Rydberg blockade on a 19-site fragment of the simple cubic lattice, at detuning Δ = 4

Among 19 atoms, the blockaded pairs are 1–2, 1–7, 2–3, 2–4, 2–10, 3–5, 3–11, 4–5, 4–13, 5–14, 6–7, 6–9, 6–15, 7–8, 7–10, 7–16, 8–11, 9–10, 9–12, 9–17, 10–11, 10–13, 10–18, 11–14, 12–13, 13–14, 13–19, 15–16, 15–17, 16–18, 17–18, 18–19. No such pair may be doubly excited. In units of half the Rabi frequency, H = −Σ σˣᵢ − Δk on the allowed configurations, where k counts excited atoms and Δ = 4. Bound the lowest energy E₀.

Bounds, including those on Hψ/ψ, ⟨k⟩ and the cliques' levels, are rounded outwards (lower ones down, upper ones up) unless marked ≈. Widths come from the printed bounds.

Keeping the blockade only inside the cliques {1}, {2,4}, {3,5}, {6,9}, {7,16}, {8}, {10,11}, {12}, {13,14}, {15,17}, {18,19} enlarges the space, which can only lower the energy. Each clique is then a superatom whose drive grows as √size, with lowest level −(4 + √(16 + 4×2))/2 > −4.45 and −(4 + √(16 + 4×1))/2 > −4.237, so E₀ ≥ −8×4.45 − 3×4.237 = −48.311.

Off-diagonal elements are ≤ 0, so E₀ ≥ min Hψ/ψ for any ψ > 0 (Barta). The N(k) configurations with k excitations leave at most F(k) atoms free to be excited. Take ψ = 2.5ᵏ. Then Hψ/ψ (last column) is lowest for an excited set that leaves the most free:
k | N | such a set | its free atoms | F | −k/2.5 − 4k − 2.5F ≥
0 | 1 | {} | {1…19} | 19 | −47.5
1 | 19 | {1} | {3,4,5,6,8…19} | 16 | −44.4
2 | 139 | {1,8} | {3,4,5,6,9,10,12…19} | 14 | −43.8
3 | 512 | {1,3,8} | {4,6,9,10,12…19} | 12 | −43.2
4 | 1045 | {1,3,4,8} | {6,9,10,12,14…19} | 10 | −42.6
5 | 1246 | {1,3,4,8,14} | {6,9,10,12,15…19} | 9 | −44.5
6 | 925 | {1,3,4,8,12,14} | {6,10,15…19} | 7 | −43.9
7 | 477 | {1,3,4,6,8,12,14} | {10,16,17,18,19} | 5 | −43.3
8 | 192 | {1,3,4,8,10,12,14,19} | {6,15,16,17} | 4 | −45.2
9 | 57 | {1,3,4,6,8,10,12,14,16} | {17,19} | 2 | −44.6
10 | 11 | {1,3,4,6,8,10,12,14,16,17} | {19} | 1 | −46.5
11 | 1 | {1,3,4,6,8,10,12,14,16,17,19} | {} | 0 | −48.4
So this ψ gives E₀ ≥ −48.40. From above, ψ = 4.4ᵏ weights the rows by N×19.36ᵏ, mostly k = 8 (1.5%), k = 9 (8.7%), k = 10 (32.5%) and k = 11 (57.1%). The unrounded weights give ⟨k⟩ ≥ 10.447, so E₀ ≤ −(4 + 2/4.4)⟨k⟩ ≤ −46.53.

Now let ψ be any function of k. Barta gives E₀ ≥ −46.69 if every ratio r(k) = ψ(k+1)/ψ(k) has F(k)r(k) ≤ 46.69 − 4k − k/r(k−1). Rounding each down:
  r(0) = 46.69/19 → 2.457
  r(1) = (46.69 − 4 − 1/2.457)/16 → 2.642
  r(2) = (46.69 − 8 − 2/2.642)/14 → 2.709
  r(3) = (46.69 − 12 − 3/2.709)/12 → 2.798
  r(4) = (46.69 − 16 − 4/2.798)/10 → 2.926
  r(5) = (46.69 − 20 − 5/2.926)/9 → 2.775
  r(6) = (46.69 − 24 − 6/2.775)/7 → 2.932
  r(7) = (46.69 − 28 − 7/2.932)/5 → 3.26
  r(8) = (46.69 − 32 − 8/3.26)/4 → 3.059
  r(9) = (46.69 − 36 − 9/3.059)/2 → 3.873
  r(10) = (46.69 − 40 − 10/3.873)/1 → 4.108
and finally 46.69 − 44 − 11/4.108 ≈ 0.012 ≥ 0. This is a tridiagonal eigenproblem with squared off-diagonals (k+1)F(k) = 19, 32, 42, 48, 50, 54, 49, 40, 36, 20, 11. Rayleigh's upper bound replaces F(k) by its mean (k+1)N(k+1)/N(k), giving 19, 2²×139/19 ≈ 29.3, 3²×512/139 ≈ 33.2, 4²×1045/512 ≈ 32.7, 5²×1246/1045 ≈ 29.8, 6²×925/1246 ≈ 26.7, 7²×477/925 ≈ 25.3, 8²×192/477 ≈ 25.8, 9²×57/192 ≈ 24.0, 10²×11/57 ≈ 19.3, 11²×1/11 ≈ 11.0.

Or each excited atom brings its own factor:
atoms | neighbours | factor | true occupation ≈
1, 8, 12, 19 | 1: {2,7} | 3.87 | 0.95
3, 17 | 3: {2,5,11} | 3.87 | 0.95
4, 6, 14, 16 | 4: {2,5,13} | 3.87 | 0.95
5, 15 | 5: {3,4,14} | 0.54 | <0.0001
2, 9, 11, 18 | 2: {1,3,4,10} | 0.54 | <0.0001
7, 13 | 7: {1,6,8,10,16} | 0.54 | <0.0001
10 | 10: {2,7,9,11,13,18} | 3.87 | 0.95
Of the 4625 configurations, none is worse than the first of these three:
  none excited, all free: −11×3.87 − 8×0.54 ≥ −46.890
  {1,3,4,6,8,10,12,14,16,17,19} excited, none free: −44 − 11/3.87 ≥ −46.843
  {2,5,7,9,11,13,15,18} excited, none free: −32 − 8/0.54 ≥ −46.815
So E₀ ≥ −46.890, against −48.40 with one factor.

Barta's and Rayleigh's bounds, each optimized separately, with parameters counted after symmetry and widths relative to the 2.59678 that driving provably gains below −44:
  ψ(k), from the two tridiagonal eigenvalues (11 parameters): [−46.6835, −46.5431], 5.4%
  a factor per excited atom (7 parameters, 0.1 s): [−46.8449, −46.5967], 9.6%
  × a function of k (17 parameters, 0.1 s): [−46.6026, −46.5967], 0.23%
  × a factor per free atom (24 parameters, 0.7 s): [−46.59706, −46.59678], 0.011%
  × second-neighbour pair factors (39 parameters, 0.9 s): [−46.59682, −46.59678], 0.0015%
  eigenvector (all 4625 configurations): [−46.59679, −46.59678]

With 39 parameters, the ψ found by minimizing ⟨H⟩ has min Hψ/ψ ≈ −136.50, while Barta's best ψ has ⟨H⟩ ≈ −46.59678.

Eigenvectors also give E₀ ≥ −44.0001 at Δ = 3.75 and −49.209 at 4.25. By concavity in Δ, the ground state's ⟨k⟩ lies between 4(46.59678 − 44.0001) = 10.38672 and 4(49.209 − 46.59678) = 10.44888. So a measurement finds the one maximum independent set with probability ≥ ⟨k⟩ − 10 ≥ 0.38672 (numerically 0.55).